N-representability conditions along a potential curve: starting from 6 electrons in 6 orbitals of the molecule B=CCl with its C–B–H4 angle at 75°

We compare three geometries.
A. The molecule CH₂BCl (SMILES B=CCl), with its C–B–H4 angle set to 75°. Bond lengths in Å: B–C 1.39; B–H4 1.14.
B. The molecule CH₂BCl, with its C–B–H4 angle set to 115°. Bond lengths in Å: B–C 1.39; B–H4 1.14.
C. The molecule CH₂BCl, with its C–B–H4 angle set to 180°. It lies in the xy plane. Bond lengths in Å: B–C 1.39; B–H4 1.14.

We keep 6 electrons in 6 atom-centred combinations of RHF/6-31G orbitals, and freeze the other 24. They are 1 = sp(B→H4), 2 = s(H4), 3 = p(Cl), 4 = p(B), 5 = p(C), 6 = sp(B). At C, 3 = pz(Cl), 4 = pz(B), 5 = pz(C) and 6 = p(B).

H = Σ h_pq E_pq + ½ Σ (pq|rs)(E_pq E_rs − δ_qr E_ps), where E_pq = a_p†a_q + b_p†b_q, and a and b annihilate up and down electrons. Our bounds are for this finite model, defined by these rounded integrals, with h_pq = h_qp, (pq|rs) = (qp|rs) = (rs|pq) and all others zero. Repulsion integrals under 2 were replaced by their mean field. All energies are in millihartree. H leaves out the nuclear repulsion and the frozen electrons' energy, which change with the geometry, so only the gaps can be compared between geometries. Each integral is given at A/B/C.
h11 = −1854/−1842/−1835, h22 = −1753/−1665/−1614, h33 = −1736/−1719/−1731, h44 = −1741/−1740/−1737, h55 = −1876/−1785/−1744, h66 = −1706/−1721/−1734, h12 = −366/−411/−439, h16 = −18/−16/9, h26 = 143/105/10, h34 = 3/3/4, h35 = −75/−77/−82, h45 = −129/−120/−114
(11|11) = 632/654/673, (11|22) = 440/467/487, (11|33) = 162/161/161, (11|44) = 487/500/506, (11|55) = 291/283/270, (11|66) = 457/487/504, (22|22) = 856/868/898, (22|33) = 155/134/132, (22|44) = 343/348/351, (22|55) = 298/228/196, (22|66) = 300/328/351, (33|33) = 532/533/534, (33|44) = 174/174/174, (33|55) = 268/268/268, (33|66) = 173/178/180, (44|44) = 496/495/495, (44|55) = 308/307/308, (44|66) = 447/444/439, (55|55) = 627/627/626, (55|66) = 278/293/303, (66|66) = 555/522/485
(12|12) = 9/10/11, (14|14) = 66/72/72, (15|15) = 2/2/2, (16|16) = 37/56/74, (24|24) = 3/4/3, (26|26) = 11/8/4, (35|35) = 2/2/2, (45|45) = 5/5/5, (46|46) = 37/30/26, (56|56) = 2/2/0
(11|12) = 7/8/3, (11|16) = −2/0/0, (11|26) = −8/−7/0, (11|35) = −2/−2/0, (11|45) = −8/−11/−14, (22|12) = −3/0/−8, (22|16) = −33/−26/−2, (22|26) = −51/−38/0, (22|35) = −3/−2/0, (22|45) = 2/−5/−11, (33|12) = 0/−3/−2, (33|16) = −10/−10/−8, (33|26) = 2/7/−2, (33|34) = 2/2/2, (44|12) = −4/−4/−6, (44|16) = −7/−5/0, (44|26) = 8/5/0, (44|35) = −2/−2/0, (44|45) = −4/−4/−4, (55|12) = 0/−4/−6, (55|16) = −24/−32/0, (55|26) = −5/8/0, (55|35) = −4/−4/−4, (55|45) = −11/−12/−12, (66|12) = −9/−7/−6, (66|16) = 7/15/0, (66|26) = 30/14/0, (66|45) = −9/−7/−5
(12|16) = −2/−2/0, (12|26) = −4/−4/0, (14|15) = −3/−6/−9, (14|24) = 0/3/4, (14|46) = 19/12/0, (14|56) = −5/−4/0, (15|46) = −3/−3/0, (16|26) = 2/3/4, (16|45) = −4/−4/0, (46|56) = −4/−2/0

We want one set of conditions that bounds the energy E of the lowest singlet well at all three geometries. Which are needed where? The variational 2-RDM (two-electron reduced density matrix) lower bound, or bootstrap, is a semidefinite program. Its unknowns are the one- and two-body moments (expectation values), and it minimizes ⟨H⟩ under conditions that the true state meets. The moments that it finds, the minimizer, need not be those of any state. They can be taken real, and averaged over spin rotations and the changes of orbitals' signs that leave H unchanged. We start with the sum rules ⟨N⟩ = 6, ⟨E_pq N⟩ = 6⟨E_pq⟩ and ⟨S²⟩ = 0, and with ⟨O†O⟩ ≥ 0 for every O that removes two electrons (the P condition), adds two (Q) or moves one (G). At each step we try further conditions, going on to larger ones, up to a limit, if none gains much. We shortlist them by their results, and from that list keep the cheapest that lowers the largest gap at least two thirds as much as the best.

For orbital 1, say, α1 = a1†a1, β1 = b1†b1, α1′ = 1 − α1, n1 = E11, m1 = 2 − n1, q1 = n1 − 1, S1 is its spin, and z1 and s1 project on zero and single occupation. Numbers are computed in floating point unless they are called proved. Proved bounds are rounded outwards. Unproved energies and gains can be off by 1 in their last digit, as we round them so that they add up. Working uses the printed numbers, an expectation value given without working uses the unrounded moments, and a 0 may be a small number rounded.

The upper bounds come from trial states. Their main configurations are given as the number of electrons in each orbital, with their weights rounded down.
At A, the lowest singlet eigenvector is at −7321.775, with 112110 39.3%, 202110 15.9%, 112020 12.3%, 022110 9.7%, 202020 6.2%, 112200 5.6%.
At B, the lowest singlet eigenvector is at −7279.803, with 112110 38.8%, 202110 15.1%, 112020 12.2%, 022110 11.8%, 112200 5.4%, 202020 5.3%.
At C, the lowest singlet eigenvector is at −7291.948, with 112110 37.7%, 202110 15.6%, 112020 13.1%, 022110 11.9%, 202020 5.8%, 112200 4.9%.

Step 1. P, Q and G leave gaps of 3.367, 2.483 and 1.904.

We look at A. We show a few of the moments, rounded, in units of 10⁻⁴. We mostly pick ones that differ a lot from the trial state's, or that a test below depends on.
moment | meaning | trial state | minimizer
n6 | electrons in sp(B) | 138 | 472
q4 | excess electrons in p(B) | −1103 | −1338
q5 | excess electrons in p(C) | 1439 | 1376
S1·S2 | spin correlation of sp(B→H4) and s(H4) | −4430 | −4475
S1·S4 | spin correlation of sp(B→H4) and p(B) | 260 | 363
S5·S6 | spin correlation of p(C) and sp(B) | −18 | −166
E61 | an electron from sp(B→H4) to sp(B) | 405 | 532
Against the trial state, the minimizer changes the terms of H that move no electrons by −6.35. Among the others, it saves most on moving an electron from sp(B→H4) to sp(B) (−2.79), then an electron from s(H4) to sp(B) (−0.95), then an electron from p(Cl) to p(C) (−0.95).

To find the numbered tests, we scan thousands of simple inequalities at the minimizer, and pick a few that it breaks, favouring short ones with a large estimated gain.

Erdahl's T2 condition is ⟨O†O + OO†⟩ ≥ 0 for any sum O of products of a creator followed by two annihilators. The three-body terms cancel.
(1) This tests the amplitude for moving two electrons from sp(B→H4) and p(B) to s(H4) and p(C) with the T2 operators u = b1†a1a2, v = b4†a2a4 and w = b5†a1a4, writing (u,v) for ⟨u†v + vu†⟩.
(u,u) = ⟨α1β1′α2 + α1′β1α2′⟩ = ⟨½ s1 + ⅔ S1·S2⟩ = ½(5995) + ⅔(−4475) ≈ 14.2
(v,v) = ⟨α2α4β4′ + α2′α4′β4⟩ = ⟨½ s4 + ⅔ S2·S4⟩ = ½(6705) + ⅔(−371) ≈ 3105
(w,w) = ⟨α1α4β5′ + α1′α4′β5⟩ = ⟨¼ + ¼ q1q4 − ¼ q1q5 − ¼ q4q5 + ⅓ S1·S4 + ⅓ S1·S5 + ⅓ S4·S5⟩ = 2500 + ¼(−358) − ¼(358) − ¼(−2941) + ⅓(363) + ⅓(−347) + ⅓(−4821) ≈ 1455
(u,v) = ⟨a1†b4†b1a4⟩ = ⟨−⅔ S1·S4⟩ = −⅔(363) = −242
(u,w) = ⟨−a2†b5†b1a4⟩ = ⟨−⅙ E21E54 − ⅓ E51E24⟩ = −⅙(7975) − ⅓(−4293) ≈ 102
(v,w) = ⟨−a2†b5†b4a1⟩ = ⟨−⅓ E21E54 − ⅙ E51E24⟩ = −⅓(7975) − ⅙(−4293) ≈ −1943
For O = 5u + v + w, (O,O) = 25(14.2) + 3105 + 1455 + 10(−242) + 10(102) + 2(−1943) = −371, which is impossible. The trial state gives 336. Mixing in 371/707 ≈ 52% of the trial state would repair it, so alone it can close at most that much of the gap.

(2) An odd number of electrons in p(Cl), p(B) and p(C) leaves a net spin. With Y = m3 − q4 − q5 − 1 and T = S3 + S4 + S5, Y + 2Tz is odd, so its square is at least 1, and averaging over rotations gives 3Y² + 4T² ≥ 3.
⟨Y²⟩ = ⟨3 − m3 + 2 q4 + 2 q5 + 2 z3 − s4 − s5 − 2 m3q4 − 2 m3q5 + 2 q4q5⟩ = 30000 − 383 + 2(−1338) + 2(1376) + 2(0) − 6705 − 6793 − 2(69) − 2(273) + 2(−2941) = 9629
⟨T²⟩ = ⟨¾ s3 + ¾ s4 + ¾ s5 + 2 S3·S4 + 2 S3·S5 + 2 S4·S5⟩ = ¾(383) + ¾(6705) + ¾(6793) + 2(−178) + 2(−76) + 2(−4821) ≈ 261
⟨3Y² + 4T² − 3⟩ = 3(9629) + 4(261) − 30000 = −69, which is impossible. The trial state gives 391. So alone it can close at most 69/460 ≈ 15% of the gap.

We look at B.
moment | meaning | trial state | minimizer
S1·S2 | spin correlation of sp(B→H4) and s(H4) | −4372 | −4423
S1·S4 | spin correlation of sp(B→H4) and p(B) | 221 | 286
S2·S5 | spin correlation of s(H4) and p(C) | 214 | 271
E61 | an electron from sp(B→H4) to sp(B) | 290 | 327
E61² | a pair from sp(B→H4) to sp(B) | −405 | −479
Against the trial state, the minimizer changes the terms of H that move no electrons by −3.80. Among the others, it saves most on moving an electron from sp(B→H4) to sp(B) (−1.07), then a pair from sp(B→H4) to sp(B) (−0.42).

(3) This tests the amplitude for moving two electrons from s(H4) and p(B) to sp(B→H4) and p(C) with the T2 operators u = b1†a1a2, v = b4†a1a5 and w = b4†a2a4.
(u,u) = ⟨α1β1′α2 + α1′β1α2′⟩ = ⟨½ s1 + ⅔ S1·S2⟩ = 5
(v,v) = ⟨α1β4′α5 + α1′β4α5′⟩ = ⟨¼ − ¼ q1q4 + ¼ q1q5 − ¼ q4q5 + ⅓ S1·S4 + ⅓ S1·S5 + ⅓ S4·S5⟩ = 1713
(w,w) = ⟨α2α4β4′ + α2′α4′β4⟩ = ⟨½ s4 + ⅔ S2·S4⟩ = 3240
(u,v) = ⟨−a5†b1†b4a2⟩ = ⟨−⅙ E12E54 − ⅓ E52E14⟩ = −103
(u,w) = ⟨a1†b4†b1a4⟩ = ⟨−⅔ S1·S4⟩ = −191
(v,w) = ⟨a1†a5†a4a2⟩ = ⟨⅙ E12E54 − ⅙ E52E14⟩ = 2213
For O = 7u − v + w, (O,O) = 49(5) + 1713 + 3240 − 14(−103) + 14(−191) − 2(2213) = −460, which is impossible. The trial state gives 470. So alone it can close at most 460/930 ≈ 49% of the gap.

We look at C.
moment | meaning | trial state | minimizer
S1·S2 | spin correlation of sp(B→H4) and s(H4) | −4309 | −4354
S1·S4 | spin correlation of sp(B→H4) and pz(B) | 177 | 250
S1·S5 | spin correlation of sp(B→H4) and pz(C) | −180 | −248
S2·S5 | spin correlation of s(H4) and pz(C) | 169 | 239
E61² | a pair from sp(B→H4) to p(B) | −375 | −409
Against the trial state, the minimizer changes the terms of H that move no electrons by −3.41. Among the others, it saves most on moving a pair from sp(B→H4) to p(B) (−0.25), then an electron from pz(Cl) to pz(C) (−0.18), then a pair from pz(B) to p(B) (−0.16).

(4) This tests the spins and occupations of sp(B→H4), s(H4) and pz(C) with the T2 operators u = b1†a1a2 and v = b5†a2a5.
(u,u) = ⟨α1β1′α2 + α1′β1α2′⟩ = ⟨½ s1 + ⅔ S1·S2⟩ = ½(5811) + ⅔(−4354) ≈ 2.8
(v,v) = ⟨α2α5β5′ + α2′α5′β5⟩ = ⟨½ s5 + ⅔ S2·S5⟩ = ½(6648) + ⅔(239) ≈ 3483
(u,v) = ⟨a1†b5†b1a5⟩ = ⟨−⅔ S1·S5⟩ = −⅔(−248) ≈ 165
For O = 20u − v, (O,O) = 400(2.8) + 3483 − 40(165) = −1997, which is impossible. The trial state gives 1681.

T1 is like T2, but for products of three annihilators. Braces limit O to some orbitals. Three sets in braces give the orbitals for each of O's three factors. Doublet or quartet limits O to that spin. We can ask that a few orbitals have a positive reduced density matrix, with only the electron numbers and spins that the other orbitals can complete. Its higher moments are new unknowns, shared with any other condition on those orbitals.
A condition's cost is its number of Lagrange multipliers: one for an equation or inequality, and r(r + 1)/2 for each spin block with r rows, which makes 2034 for P, Q and G. Its gain is the rise in the bound when we add it and solve again.
To search for good orbitals for a type of condition, we estimate the gains of many choices at one geometry, solve with up to three of the most promising, and list the best at that geometry. Other candidates may just take the orbitals of a numbered test. In all we solve with 25 conditions, and list 15. From a long list like this one we also drop some at random, but never the best of all at that geometry.
condition | cost | gain at A | gain at B | gain at C | largest gap
(1) alone | 1 | 0.154 | 0.196 | 0.079 | 3.213
(2) alone | 1 | 0.028 | 0.000 | 0.001 | 3.339
(3) alone | 1 | 0.026 | 0.222 | 0.265 | 3.341
(1) with any coefficients | 6 | 0.157 | 0.324 | 0.429 | 3.210
doublet T2 on {1,2}†{4}{1,2} | 36 | 0.066 | 0.074 | 0.403 | 3.301
T2 on {1,2}†{4}{1,2} | 46 | 0.066 | 0.074 | 0.504 | 3.301
T2 on {1,5}†{2}{1,5} | 46 | 0.000 | 0.075 | 0.285 | 3.367
density matrix of {3,4,5} | 105 | 0.069 | 0.009 | 0.024 | 3.298
doublet T2 on {1,2,6}†{4}{1,2,6} | 171 | 0.378 | 0.477 | 0.447 | 2.989
T2 on {1,4}†{1,4}{2,5} | 172 | 0.068 | 0.258 | 0.408 | 3.299
T1 on {1,5}{1,2,4}{2,4,5} | 181 | 0.000 | 0.014 | 0.353 | 3.367
T1 on {1,2,4,6} | 220 | 0.762 | 0.759 | 0.512 | 2.605
density matrices of {1,2,4}, {1,2,5} and {1,2,6} | 315 | 1.548 | 1.575 | 1.437 | 1.819
quartet T2 on {1,2,4,5,6}†{1,4,5}{2,4,5} | 465 | 0.651 | 0.884 | 1.303 | 2.716
T1 on {1,2,5}{1,4,6}{2,4,5} | 583 | 1.295 | 1.086 | 0.404 | 2.072
We keep the density matrices of {1,2,4}, {1,2,5} and {1,2,6}, and the gaps become 1.819, 0.908 and 0.467.

Step 2. The largest gap is at A.
moment | meaning | trial state | minimizer
n6 | electrons in sp(B) | 138 | 423
q4n6 | excess electrons in p(B) times electrons in sp(B) | −33 | −272
S5·S6 | spin correlation of p(C) and sp(B) | −18 | −133
E61 | an electron from sp(B→H4) to sp(B) | 405 | 499
E62 | an electron from s(H4) to sp(B) | 110 | 80

We solve with 12 conditions, and list 5.
condition | cost | gain at A | gain at B | gain at C | largest gap
density matrix of {3,4,5} | 105 | 0.025 | 0.008 | 0.008 | 1.794
doublet T2 on {1,2}†{1,2}{4,5} | 136 | 0.060 | 0.025 | 0.022 | 1.759
T1 on {1,6}{4,5}{1,2,6} | 157 | 0.642 | 0.198 | 0.000 | 1.177
quartet T2 on {1,2,6}†{1,5,6}{2,5,6} | 171 | 0.141 | 0.017 | 0.001 | 1.678
T1 on {4,5}{1,2,6}{1,2,6} | 192 | 0.670 | 0.213 | 0.000 | 1.149
We keep T1 on {1,6}{4,5}{1,2,6}, and the gaps become 1.177, 0.710 and 0.467.

Step 3. The largest gap is at A.
moment | meaning | trial state | minimizer
n6 | electrons in sp(B) | 138 | 322
q4n6 | excess electrons in p(B) times electrons in sp(B) | −33 | −178
S5·S6 | spin correlation of p(C) and sp(B) | −18 | −88
E53 | an electron from p(Cl) to p(C) | 1711 | 1750
E62 | an electron from s(H4) to sp(B) | 110 | 64

We solve with 25 conditions, and list 11.
condition | cost | gain at A | gain at B | gain at C | largest gap
density matrix of {1,2,3} | 105 | 0.000 | 0.000 | 0.000 | 1.177
T1 on {4,5}{1,4,6}{1,5,6} | 181 | 0.000 | 0.007 | 0.099 | 1.177
density matrices of {1,2,3} and {1,3,4} | 210 | 0.000 | 0.000 | 0.000 | 1.177
T1 on {1,2,4,6} | 220 | 0.083 | 0.060 | 0.076 | 1.094
density matrices of {1,2,3}, {1,3,4} and {1,3,5} | 315 | 0.000 | 0.000 | 0.000 | 1.177
T2 on {3,4,5}†{1,2,6}{1,2,6} | 423 | 0.025 | 0.013 | 0.000 | 1.152
T1 on {2,4,5}{1,2,4,5}{2,3,4,5} | 583 | 0.146 | 0.114 | 0.109 | 1.031
density matrix of {1,2,4,6} | 860 | 0.757 | 0.549 | 0.375 | 0.420
T1 on {1,2,4,5,6} | 875 | 0.253 | 0.160 | 0.281 | 0.924
T1 on {4,5}{1,2,4,6}{1,2,3,5,6} | 1264 | 0.360 | 0.247 | 0.237 | 0.817
T2 on {1,3,4,5}†{1,2}{1,2,4,6} | 1386 | 0.061 | 0.058 | 0.000 | 1.116
We keep the density matrix of {1,2,4,6}, and the gaps become 0.420, 0.161 and 0.092.

Step 4. The largest gap is at A.
moment | meaning | trial state | minimizer
n6 | electrons in sp(B) | 138 | 181
q4n6 | excess electrons in p(B) times electrons in sp(B) | −33 | −70
S5·S6 | spin correlation of p(C) and sp(B) | −18 | −36
E61 | an electron from sp(B→H4) to sp(B) | 405 | 416
E62 | an electron from s(H4) to sp(B) | 110 | 102

We solve with 11 conditions, and list 8.
condition | cost | gain at A | gain at B | gain at C | largest gap
density matrices of {1,2,3}, {1,3,4}, {1,3,5} and {3,4,5} | 420 | 0.014 | 0.007 | 0.003 | 0.406
quartet T2 on {1,2,3,4,6}†{1,4,5}{2,4,5} | 465 | 0.001 | 0.001 | 0.002 | 0.419
density matrix of {2,3,4,5} | 860 | 0.092 | 0.023 | 0.028 | 0.328
quartet T2 on {1,2,6}†{1,3,4,5,6}{2,3,4,5,6} | 1035 | 0.097 | 0.038 | 0.022 | 0.323
quartet T2 on {1,3,4,5,6}†{1,4,5,6}{2,4,5,6} | 1275 | 0.011 | 0.017 | 0.041 | 0.409
T2 on {2,3,4,5}†{1,2}{1,2,4,6} | 1386 | 0.003 | 0.001 | 0.001 | 0.417
density matrices of {2,3,4,5} and {3,4,5,6} | 1720 | 0.119 | 0.040 | 0.075 | 0.301
all of T1 | 2695 | 0.195 | 0.051 | 0.047 | 0.225
We keep all of T1, and the gaps become 0.225, 0.110 and 0.045.

T2′ extends T2 by letting each of its two squares add its own single annihilators, on any of the same orbitals, to O.
The non-parallelity error, the largest gap less the smallest, has gone from 1.463 to 0.180. For comparison, P, Q and G would leave 0.752, 0.490 and 0.378 with all of T1 at a cost of 2695, or 0.054, 0.011 and 0.003 with all of T2′ at a cost of 30201.

For the conditions that we kept, the Lagrange multipliers write H as a constant plus terms with nonnegative expectation values (a sum-of-squares certificate, too long to print). Rounding them and the trial states, checking in exact arithmetic and rounding the result outwards proves −7322.001 ≤ E(A) ≤ −7321.775, −7279.914 ≤ E(B) ≤ −7279.802 and −7291.993 ≤ E(C) ≤ −7291.947.
Evaluating the certificate in the trial state shows where the remaining gap at A is, rounded so as to add up: 0.016 in P, 0.006 in Q, 0.082 in G, 0.003 in the density matrices of {1,2,4}, {1,2,5} and {1,2,6}, 0.018 in the density matrix of {1,2,4,6} and 0.100 in all of T1. The other condition has under 0.001.